Two qubits with XX coupling, and one mode with anisotropic coupling

With Pauli matrices X, Y, Z and an untruncated oscillator a, in units of a's quantum,
H = Z₁ + Z₂ − 0.5X₁X₂ + a†a + [(0.6X₂ − 0.3iY₂)a† + h.c.].
Bound the ground energy E from below, by sums of squares and by constraints on the ground state's moments.

Bounds are rounded outwards (lower ones down, upper ones up). Gaps and percentages come from the printed numbers, unless stated otherwise.

H is real and commutes with Z₁Z₂(−1)^(a†a). A Ritz state with up to 6 quanta gives E ≤ −2.11137207, which is S ≈ 0.0498 below the uncoupled level at −2.0616. Dropping the square A†A with A = 0.6X₂ − 0.3iY₂ + a leaves −0.45 + Z₁ + 0.64Z₂ − 0.5X₁X₂, so E ≥ −2.1646, a gap of 1.1 S.

Any other squares A†A may be dropped too, if what remains acts on the qubits alone. Letting A combine a, a† and qubit operators of the same symmetry gives −2.1129, closing 97% of that gap. Further terms in A, the best pair first, with the runners-up in brackets:
Z₁Z₂a and Z₁Z₂a†: −2.11159, 99.6% closed (in their place, the pair with Z₂a would reach about −2.11180 and that with Y₁Y₂a −2.11185).

Pruned and rounded, such a certificate is H = R + Σ Qᵢⱼvᵢ†vⱼ, with Q positive semidefinite and given by its lower triangle:
v = (X₂, iY₂, iY₁Z₂, a, a†),
Q = [0.547; −0.455, 0.387; 0.091, −0.083, 0.025; 0.521, −0.375, 0.023, 0.976; 0.079, −0.075, 0.023, 0, 0.024].
Expanding reproduces H's terms with oscillators, here up to adjoints:
X₂a: 0.521 + 0.079 = 0.6
iY₂a: 0.375 − 0.075 = 0.3
a†a: 0.976 + 0.024 = 1
iY₁Z₂a: −0.023 + 0.023 = 0
What remains is R = −0.983 + Z₁ + 0.09Z₂ − 0.5X₁X₂ − 0.182Y₁Y₂, whose lowest eigenvalue gives E ≥ −2.121. This short version closes 82% of the first gap.

Allowing every A that is linear in the oscillator is the same as minimizing ⟨H⟩ over moments of degree 2 with all ⟨A†A⟩ ≥ 0, and gives −2.11159. An eigenstate also has ⟨[H, O]⟩ = 0, which that optimum violates. Of the most violated cases, these four gain most, with shares from unrounded bounds:
[H, Z₁a²] = −1.2Z₁X₂a + 0.6iZ₁Y₂a − 2Z₁a² + iY₁X₂a² has the mean 0.0024. Imposed alone, it closes under 1% of what is left.
[H, Z₁X₂a] = −0.6Z₁ − 0.3Z₁Z₂ + iY₁a − Z₁X₂a + 2iZ₁Y₂a + 0.6(Z₁Z₂a² − Z₁Z₂a†a) has the mean −0.0011. Imposed alone, it closes under 1% of what is left.
[H, X₂a] = −0.6 − 0.3Z₂ − X₂a + 2iY₂a + 0.6(Z₂a² − Z₂a†a) has the mean 8.8e-4. Imposed alone, it closes under 1% of what is left.
[H, iY₂a] = −0.3 − 0.6Z₂ + 2X₂a − iY₂a + X₁Z₂a − 1.2(Z₂a² + Z₂a†a) has the mean 0.0011. Imposed alone, it closes under 1% of what is left.
A ground state has ⟨O†[H, O]⟩ ≥ 0 as well, since O cannot lower its energy. One case limits the fourth moment:
O = a²: ⟨1.2X₂a†²a − 0.6iY₂a†²a + 2a†²a²⟩ ≤ 0.

In the table O runs over the products whose commutator fits the degree, and ⟨Oᵢ†[H, Oⱼ]⟩ is a positive matrix.
constraints | moments | lower bound | gap/S | time
degree 2: squares | 27 | −2.11159 | 0.0044 | 10 ms
and [H, O] | 27 | −2.111465 | 0.0019 | 20 ms
and O†[H, O] | 27 | −2.1113767 | 9.3e-5 | 50 ms
degree 4: squares alone | 65 | −2.11159 | 0.0044 | 50 ms
and O†[H, O] for O = a² | 65 | −2.11137270 | 1.3e-5 | 40 ms
and [H, O] | 65 | −2.11137237 | 6.0e-6 | 50 ms
and O†[H, O] | 65 | −2.11137211* | 8.0e-7 | 0.1 s
*Proved, but the solver was too inaccurate to tell whether these constraints give more.
Squares of degree 4 alone gain nothing, as their quartic terms cannot cancel. The solver's residuals are bounded with the ground state's ‖aᵏψ‖ ≤ 0.9ᵏ, which follows from taking those powers for O. Maximizing ⟨H⟩ under the last row's constraints gives E ≤ −2.1113720 with no trial state.

With ⟨H⟩ held below the Ritz bound, the sixth row encloses these moments of the equal mixture of ground states:
moment | first row's optimum (uncertified) | proved
⟨Z₁⟩ | −0.957 | [−0.9568, −0.9567]
⟨Z₂⟩ | −0.924 | [−0.9245, −0.9244]
⟨X₁X₂⟩ | 0.278 | [0.2781, 0.2782]
⟨X₂a⟩ | −0.169 | [−0.1676, −0.1675]
⟨iY₂a⟩ | 0.115 | [0.1140, 0.1141]
⟨a²⟩ | 0.136 | [0.1347, 0.1348]
⟨a†a⟩ | 0.043 | [0.0415, 0.0416]